Density-matrix bounds for 1,2,5-thiadiazole (C₂H₂N₂S) as its C–H bonds stretch, (10e, 10o)

The model geometry is planar C2v, with these bond lengths in Å: C1–C2 1.41; C1–N2, C2–N1 1.31; each N–S 1.62; C1–H1, C2–H2 1.07. Angles: N2–C1–C2 113°, H1–C1–C2 127°. From there C1–H1 and C2–H2 are set to r = 0.9, 1.07, 1.3, 1.6, 1.8, 2.1 and 2.7 Å, the pieces moving rigidly. At each point H is the Coulomb Hamiltonian of 10 electrons in the 10 natural orbitals of a ¹A₁ CASSCF/6-31G solution, with 17 inner orbitals (9 a₁, 2 b₁, 6 b₂) kept full. This finite model is defined by its integrals in double precision, and its lower bounds say nothing about the continuum.

Orbitals at 1.07 Å (C2v labels; main atomic weights):
1 (a₁): σ(C–C, C–H); C 2s 44%, C 2p 35%
2 (b₂): σ(C–H); H 1s 43%, C 2p 36%
3 (a₁): σ(C–C, C–H); C 2p 75%, H 1s 21%
4 (b₁): π(C–C, C–N); C 2p 75%, N 2p 21%
5 (a₂): π(C–N); N 2p 76%, C 2p 24%
6 (b₁): π*(C–N, N–S); N 2p 62%, C 2p 25%
7 (a₂): π*(C–C, C–N); C 2p 76%, N 2p 24%
8 (b₂): σ*(C–C, C–H); C 2s 49%, H 1s 25%
9 (a₁): σ*(C–H); H 1s 57%, C 2p 22%
10 (b₂): σ*(C–C, C–H); C 2p 62%, H 1s 31%

E(r) is H's lowest singlet eigenvalue, in millihartree (mEh) from −583.086 hartree. The correlation energy will mean its depth below the restricted Hartree–Fock solution of H that is reached from Φ, the closed-shell determinant of these orbitals with most weight in that state. How do the lower bounds hold up along this path, and do MP2 or coupled cluster fall below them?

Energy bounds are rounded outwards (lower ones down, upper ones up), and MP2, CCSD and CCSD(T) energies towards E. The bounds' gaps, and the percentages that follow, come from the printed numbers.

⟨H⟩ is linear in the one- and two-electron density matrices (the moments), so its minimum under conditions that every state obeys is a lower bound, here certified in interval arithmetic. The minimizing moments are called the optimum. With annihilators a, occupations n = a†a and their total N, ⟨B†B⟩ ≥ 0 for any linear combination B of monomials aa (D), a†a† (Q) or a†a (G). For aaa (T1) or a†aa (T2), the three-electron terms cancel in ⟨B†B + BB†⟩ ≥ 0. The moments are spin-invariant, and obey the sum rules ⟨X(N − 10)⟩ = ⟨XS_z⟩ = 0 for X = 1 or a†a.

Full CI gives the trial state Ψ (¹A₁), which is numerically exact, so the gaps below are the lower bounds' own slack.
r | natural occupations | weight of Φ | correlation energy | E ≤
0.9 Å | 1.99 1.99 1.98 1.93 1.88 0.12 0.07 0.02 0.01 0.01 | 0.89 | 119 | −61.642
1.07 Å | 1.98 1.98 1.98 1.93 1.88 0.12 0.07 0.02 0.02 0.02 | 0.88 | 129 | −129.148
1.3 Å | 1.98 1.96 1.96 1.93 1.88 0.12 0.07 0.04 0.04 0.02 | 0.86 | 146 | −89.776
1.6 Å | 1.98 1.92 1.92 1.91 1.88 0.13 0.09 0.08 0.07 0.02 | 0.82 | 174 | 13.243
1.8 Å | 1.98 1.92 1.88 1.87 1.86 0.14 0.13 0.13 0.07 0.02 | 0.77 | 198 | 77.097
2.1 Å | 1.98 1.92 1.87 1.75 1.73 0.27 0.25 0.13 0.08 0.02 | 0.67 | 244 | 149.690
2.7 Å | 1.98 1.91 1.87 1.42 1.37 0.62 0.58 0.14 0.08 0.02 | 0.43 | 364 | 215.90

Lower bounds, with each gap as a share of the correlation energy:
r | DQ | DQG | DQG+T1 | DQG+T1+T2
0.9 Å | −1505 (1213%) | −82.3 (17%) | −68.07 (5.4%) | −62.135 (0.41%)
1.07 Å | −1945 (1408%) | −151.7 (17%) | −136.27 (5.5%) | −129.735 (0.46%)
1.3 Å | −2207 (1450%) | −114.8 (17%) | −98.26 (5.8%) | −90.559 (0.54%)
1.6 Å | −2303 (1331%) | −14.7 (16%) | 2.35 (6.3%) | 12.088 (0.66%)
1.8 Å | −2299 (1200%) | 47.3 (15%) | 64.46 (6.4%) | 75.651 (0.73%)
2.1 Å | −2257 (986%) | 117.4 (13%) | 134.97 (6.0%) | 147.845 (0.76%)
2.7 Å | −2171 (656%) | 181.9 (9.3%) | 200.33 (4.3%) | 213.41 (0.68%)
mean seconds | 0.3 | 0.5 | 1.3 | 11

Next is the DQG optimum, uncertified. An eigenvalue is the least value of a condition's mean square over B with coefficients of norm 1 (– if above −10⁻⁵). At 2.7 Å another singlet is so close that the optimum may resemble a mixture of states.
r | DQG gap | largest difference from Ψ's occupations | T1 eigenvalue | T2 eigenvalue | gap closed by T1
0.9 Å | 20.658 | 0.0099 | −0.0084 | −0.015 | 69%
1.07 Å | 22.552 | 0.011 | −0.0095 | −0.017 | 68%
1.3 Å | 25.024 | 0.012 | −0.012 | −0.020 | 66%
1.6 Å | 27.943 | 0.014 | −0.016 | −0.024 | 61%
1.8 Å | 29.797 | 0.016 | −0.018 | −0.029 | 58%
2.1 Å | 32.29 | 0.020 | −0.026 | −0.036 | 54%
2.7 Å | 34.0 | 0.025 | −0.032 | −0.048 | 54%

At 1.07 Å, Ψ has the leading weights |2222200000⟩ 0.882, |2222020000⟩ 0.037, |2221111000⟩ 0.031 (digits are occupations of that point's natural orbitals, in order). The DQG optimum violates T1, for example on orbitals 4 [π(C–C, C–N)], 5 [π(C–N)] and 6 [π*(C–N, N–S)]. Take B₁ = a₆↓a₅↑a₄↑ and B₂ = a₆↑a₅↓a₄↑ (braces are anticommutators).
rounded mean of | Ψ | DQG
{B₁†, B₁} = n₄↑n₅↑n₆↓ + (1−n₄↑)(1−n₅↑)(1−n₆↓) = 1 − n₄↑ − n₅↑ − n₆↓ + n₄↑n₅↑ + n₄↑n₆↓ + n₅↑n₆↓ | 0.004 | 0.002
{B₂†, B₂} = n₄↑n₅↓n₆↑ + (1−n₄↑)(1−n₅↓)(1−n₆↑) | 0.008 | 0.001
{B₁†, B₂} = [n₄↑ + (1−n₄↑)]a†₅↑a†₆↓a₆↑a₅↓ = a†₅↑a†₆↓a₆↑a₅↓ | 0.005 | 0.006
In the last column the cross term's size exceeds the Cauchy–Schwarz limit √(0.002×0.001) = 0.001. For B = B₁ − B₂, ⟨B†B + BB†⟩ = 0.002 + 0.001 − 2×0.006 = −0.009, against 0.002 in Ψ. Alone, this 2×2 block gives E ≥ −151.5, closing 0.9% of the gap.

That optimum also violates T2, for example on orbitals 4 [π(C–C, C–N)], 5 [π(C–N)] and 6 [π*(C–N, N–S)]. Take B₁ = a†₅↓a₅↑a₄↑ and B₂ = a†₆↓a₆↑a₄↑.
rounded mean of | Ψ | DQG
{B₁†, B₁} = n₄↑n₅↑(1−n₅↓) + (1−n₄↑)(1−n₅↑)n₅↓ = n₅↓ + n₄↑n₅↑ − n₄↑n₅↓ − n₅↑n₅↓ | 0.0045 | 0.0039
{B₂†, B₂} = n₄↑n₆↑(1−n₆↓) + (1−n₄↑)(1−n₆↑)n₆↓ | 0.0086 | 0.0017
{B₁†, B₂} = [n₄↑ + (1−n₄↑)]a†₅↑a†₆↓a₆↑a₅↓ = a†₅↑a†₆↓a₆↑a₅↓ | 0.0051 | 0.0061
In the last column the cross term's size exceeds the Cauchy–Schwarz limit √(0.0039×0.0017) = 0.0026. For B = B₁ − B₂, ⟨B†B + BB†⟩ = 0.0039 + 0.0017 − 2×0.0061 = −0.0066, against 0.0029 in Ψ. Alone, this 2×2 block gives E ≥ −151.5, closing 0.9% of the gap.

At 2.7 Å, where the DQG gap is largest in mEh, Ψ has the leading weights |2222200000⟩ 0.429, |2221111000⟩ 0.182, |2220022000⟩ 0.076. The DQG optimum violates T2, for example on orbitals 2 [π(C–C, C–N)], 5 [σ(C–H)], 7 [σ*(C–H)] and 8 [π*(C–N, N–S)]. Take B₁ = a†₇↓a₈↑a₅↑ and B₂ = a†₈↓a₈↑a₂↑.
rounded mean of | Ψ | DQG
{B₁†, B₁} = n₅↑(1−n₇↓)n₈↑ + (1−n₅↑)n₇↓(1−n₈↑) = n₇↓ − n₅↑n₇↓ + n₅↑n₈↑ − n₇↓n₈↑ | 0.224 | 0.204
{B₂†, B₂} = n₂↑n₈↑(1−n₈↓) + (1−n₂↑)(1−n₈↑)n₈↓ | 0.015 | −0.003
{B₁†, B₂} = −[n₈↑ + (1−n₈↑)]a†₅↑a†₈↓a₇↓a₂↑ = −a†₅↑a†₈↓a₇↓a₂↑ | −0.018 | −0.037
The last column's −0.003 for B₂ is already impossible, and the cross term makes it worse. For B = B₁ + 4B₂, ⟨B†B + BB†⟩ = 0.204 − 16×0.003 − 8×0.037 = −0.140, against 0.320 in Ψ. Alone, this 2×2 block gives E ≥ 182.1, closing 0.6% of the gap.

That optimum also violates T1, for example on orbitals 4, 5 [σ(C–H)] and 6, 7 [σ*(C–H)]. Take B₁ = a₇↑a₆↑a₄↑ and B₂ = a₆↑a₅↑a₄↑.
rounded mean of | Ψ | DQG
{B₁†, B₁} = n₄↑n₆↑n₇↑ + (1−n₄↑)(1−n₆↑)(1−n₇↑) = 1 − n₄↑ − n₆↑ − n₇↑ + n₄↑n₆↑ + n₄↑n₇↑ + n₆↑n₇↑ | 0.004 | 0.002
{B₂†, B₂} = n₄↑n₅↑n₆↑ + (1−n₄↑)(1−n₅↑)(1−n₆↑) | 0.004 | 0.001
{B₁†, B₂} = −[n₄↑n₆↑ − (1−n₄↑)(1−n₆↑)]a†₇↑a₅↑ = (1 − n₄↑ − n₆↑)a†₇↑a₅↑ | 0.000 | −0.008
In the last column the cross term's size exceeds the Cauchy–Schwarz limit √(0.002×0.001) = 0.001. For B = B₁ + B₂, ⟨B†B + BB†⟩ = 0.002 + 0.001 − 2×0.008 = −0.013, against 0.008 in Ψ. Alone, this 2×2 block gains next to nothing.

MP2, CCSD (iterated from the CISD amplitudes) and CCSD(T) are floating-point values for the same H, on the restricted Hartree–Fock solution that Φ relaxes to. A value below a lower bound is marked with the first rung that shows it. Unmarked values lie above E.
r | HOMO–LUMO gap (hartree) | MP2 | CCSD | CCSD(T)
0.9 Å | 0.56 | −22.0 | −60.88 | −61.558
1.07 Å | 0.56 | −86.3 | −128.27 | −129.025
1.3 Å | 0.56 | −40.8 | −88.66 | −89.583
1.6 Å | 0.56 | 74.5 | 14.79 | 13.55
1.8 Å | 0.56 | 150.0 | 79.02 | 77.46
2.1 Å | 0.45 | 245.7 | 152.3 | 149.98
2.7 Å | 0.28 | 361.5 | 219.4 | 213.4 < DQG+T1+T2
CCSD(T) is below this H's exact energy at 2.7 Å, by at least 213.41 − 213.4 = 0.01 mEh (0.0027% of the correlation energy).

One point's lower bound and another's upper bound enclose E(2.7 Å) − E(1.07 Å), which the trial energies put at 345.048.
conditions | at least | at most | width over that
DQG | 181.9 − (−129.148) = 311.048 | 215.90 − (−151.7) = 367.6 | 16%
DQG+T1 | 200.33 − (−129.148) = 329.478 | 215.90 − (−136.27) = 352.17 | 6.6%
DQG+T1+T2 | 213.41 − (−129.148) = 342.558 | 215.90 − (−129.735) = 345.635 | 0.89%
DQG proves that 1.07 Å is the lowest of these points in this orbital space, whereas DQ cannot rule out 0.9 Å, 1.3 Å, 1.6 Å, 1.8 Å, 2.1 Å or 2.7 Å.